A particle in a convex pentagon

The vertices are A(0, 0), B(7, 0), C(8, 1), D(4, 4) and E(1, 4). Bound the lowest eigenvalue λ of the continuum −∇² with hard walls.

Bounds are rounded outwards (lower ones down, upper ones up), and mean energies are rounded up. Gaps and errors come from the printed bounds.

Each side has a linear function d that vanishes on it, and a point's distance from it is d/|∇d|.

side | function | length | value at (3, 2) | length/distance
AB | d₁ = y | 7 | 2 | 7/2
BC | d₂ = y + 7 − x | √2 | 6 | 1/3
CD | d₃ = 28 − 3x − 4y | 5 | 11 | 25/11
DE | d₄ = 4 − y | 3 | 2 | 3/2
EA | d₅ = 4x − y | √17 | 10 | 17/10

The area is S = 23.5, the perimeter P = 20.537, and the last column adds up to Q = 9.3061. As d₁ + d₄ = 4, the inradius is R ≤ 4/(1 + 1) ≤ 2.000. With j = 2.4048255… the first zero of J₀, the classical inequalities for convex regions give:

name | inequality | bound
Hersch | λ ≥ (π/2R)² | 0.6168
Makai | λ ≥ (πP/4S)² | 0.4711
Faber–Krahn | λ ≥ πj²/S | 0.7731
Pólya–Szegő | λ ≤ j²Q/2S | 1.146
Pólya | λ ≤ (πP/2S)² | 1.885

Next, |∇ψ|² = (∂yψ)² + (∂xψ)². The longest chords in these directions are 4×(0, 1) (between E and (1, 0)) and (31/4)×(1, 0) (between C and (1/4, 1)). On a chord t×v, the squared derivative along v costs at least π²/t², so λ ≥ π²(1/16 + 16/961) ≥ 0.7811.

Barta's bound is the infimum of −∇²φ/φ for a positive φ. With φ = d₁ d₃^0.8 d₄^0.2 d₅^0.9 that ratio is

4/d₃² + 0.16/d₄² + 1.53/d₅² + 6.4/(d₁d₃) + 0.4/(d₁d₄) + 1.8/(d₁d₅) − 1.28/(d₃d₄) + 11.52/(d₃d₅) − 0.36/(d₄d₅).

Exact Bernstein coefficients on 12 triangles show it to be at least 0.592. At (2.8, 2.1), where d = (2.1, 6.3, 11.2, 1.9, 9.1), it is 0.5933. This bound is below Faber–Krahn's.

Crouzeix–Raviart elements prove λ₂ ≥ 1.84, so Temple's bound is mean − variance/(1.84 − mean). The trial states are d₁d₂d₃d₄d₅ times a polynomial. The mean energy and variance below belong to the polynomial that is best for Temple, and Rayleigh's upper bound has its own.

degree | terms | mean | variance | Temple | Rayleigh | gap/Rayleigh | time
0 | 1 | 1.080 | 0.388 | 0.569 | 1.080 | 47% | 6 ms
1 | 3 | 1.0136 | 0.1881 | 0.785 | 1.004 | 22% | 7 ms
2 | 6 | 0.9994 | 0.1464 | 0.8252 | 0.9870 | 16% | 8 ms
4 | 15 | 1.0543 | 0.13774 | 0.8789 | 0.9803 | 10% | 10 ms
6 | 28 | 1.0667 | 0.1283 | 0.9007 | 0.9788 | 8.0% | 30 ms
8 | 45 | 1.0562 | 0.1111 | 0.9144 | 0.97821 | 6.5% | 40 ms

Lehmann–Goerisch with 631 quintic finite-element functions gives 0.9778056 ≤ λ ≤ 0.9778060. Measured from the latter, Temple's error at degree 8 is about 160 times Rayleigh's. At D, with 143.1°, ψ grows as r^1.26, but these polynomials as r².